The transverse-field Ising model on an 11-site fragment of the simple cubic lattice, at Γ = 1

With Pauli matrices on 11 sites, H = C − Γ Σ Xᵢ and C = Σ J ZᵢZⱼ over 12 bonds:
J = 1 on 1–2, 1–5, 2–6, 3–4, 3–10, 4–11, 5–6, 6–7, 6–8, 8–10, 9–10, 10–11
Bound the lowest energy E₀.

Bounds are rounded outwards (lower ones down, upper ones up), and the values g(b) are rounded down before they are summed. Errors come from the printed bounds.

C is least, −12, in 2 configurations, such as {1,4,6,10} down. So −12 − 11×1 = −23 ≤ E₀ ≤ −12. Give each site half of its bonds' energy, of size at most ½Σ|J|. Xᵢ anticommutes with that, so E₀ ≥ −2×√(1² + 0.5²) − 7×√(1² + 1²) − 2×√(1² + 2²) ≥ −16.608.

No off-diagonal element is positive, so E₀ ≥ min Hψ/ψ over configurations, for any ψ > 0 (Barta). Take ψ = r^(C/2) with r = 0.667. If flipping site i raises C by 2bᵢ, then Hψ/ψ = Σ g(bᵢ) with g(b) = −b/2 − 0.667ᵇ, which is at least −2.198 at b = 4, −1.445 at 2, −1.167 at 1, −1 at 0, −1 at −1, −1.248 at −2, −3.053 at −4. The worst configuration at each value of C:
C | configurations | down spins of the worst | Hψ/ψ
−12 | 2 | {1,4,6,10} | 2g(4) + 7g(2) + 2g(1) ≥ −16.845
−10 | 8 | {1,4,6,7,10} | g(4) + 8g(2) + g(1) + g(−1) ≥ −15.925
−8 | 36 | {1,6,10} | 2g(4) + 4g(2) + 2g(1) + 2g(0) + g(−2) ≥ −15.758
−6 | 104 | {2,3,5,7,8} | g(4) + 5g(2) + g(1) + 2g(0) + g(−1) + g(−2) ≥ −14.838
−4 | 222 | {1,4,6} | g(4) + 4g(2) + g(1) + 3g(0) + g(−1) + g(−4) ≥ −16.198
−2 | 400 | {2,4,5,7} | 5g(2) + g(1) + 2g(0) + g(−1) + g(−2) + g(−4) ≥ −15.693
0 | 504 | {1,6} | g(4) + 3g(2) + g(1) + g(0) + g(−1) + 3g(−2) + g(−4) ≥ −16.497
2 | 400 | {2,5,7} | 4g(2) + g(1) + g(−1) + 4g(−2) + g(−4) ≥ −15.992
4 | 222 | {1,4} | 2g(2) + 4g(0) + 2g(−1) + g(−2) + 2g(−4) ≥ −16.244
6 | 104 | {1,7} | g(2) + g(1) + 2g(0) + g(−1) + 5g(−2) + g(−4) ≥ −14.905
8 | 36 | {1} | g(2) + 2g(0) + 2g(−1) + 4g(−2) + 2g(−4) ≥ −16.543
10 | 8 | {7} | g(1) + g(−1) + 8g(−2) + g(−4) ≥ −15.204
12 | 2 | {} | 2g(−1) + 7g(−2) + 2g(−4) ≥ −16.842
So Barta's bound is E₀ ≥ −16.845.

The eigenvector certifies −14.95457 ≤ E₀ ≤ −14.95456. It has mean X ≈ 0.55, and weight ≈ 0.38 on the 2 minima of C. Optimized Barta and Rayleigh bounds, with sizes counted after symmetry, and errors from that upper end relative to the 2.95456 that it gains below −12:
  log ψ ∝ C (1 parameter): −16.844 (64%) and −14.551 (14%)
  a weight per bond (4 parameters): −16.620 (56%) and −14.571 (13%)
  + ZᵢZⱼ at distance 2 (10 parameters): −15.405 (15%) and −14.823 (4.5%)
  + all ZᵢZⱼ (21 parameters): −15.295 (12%) and −14.904 (1.7%)
  + any function of each bᵢ (23 parameters): −15.140 (6.3%) and −14.923 (1.1%)
Minimizing ⟨H⟩ subject only to ⟨O†O⟩ ≥ 0 needs no enumeration. It gives −15.323 (12%; 68 moments) with O spanned by 1 and single Paulis, −15.323 (12%; 110 moments) with bond ZZ too and −15.020 (2.2%; 472 moments, 0.3 s) with all bond strings.

The two simple lower bounds at other fields, each retuned:
Γ | anticommutation ≥ | r | Barta ≥ | E₀ ≤
0.25 | −12.37 | 0.443 | −12.59 | −12.18
3 | −35.43 | 0.8512 | −35.48 | −34.03
10 | −110.78 | 0.9514 | −110.78 | −110.30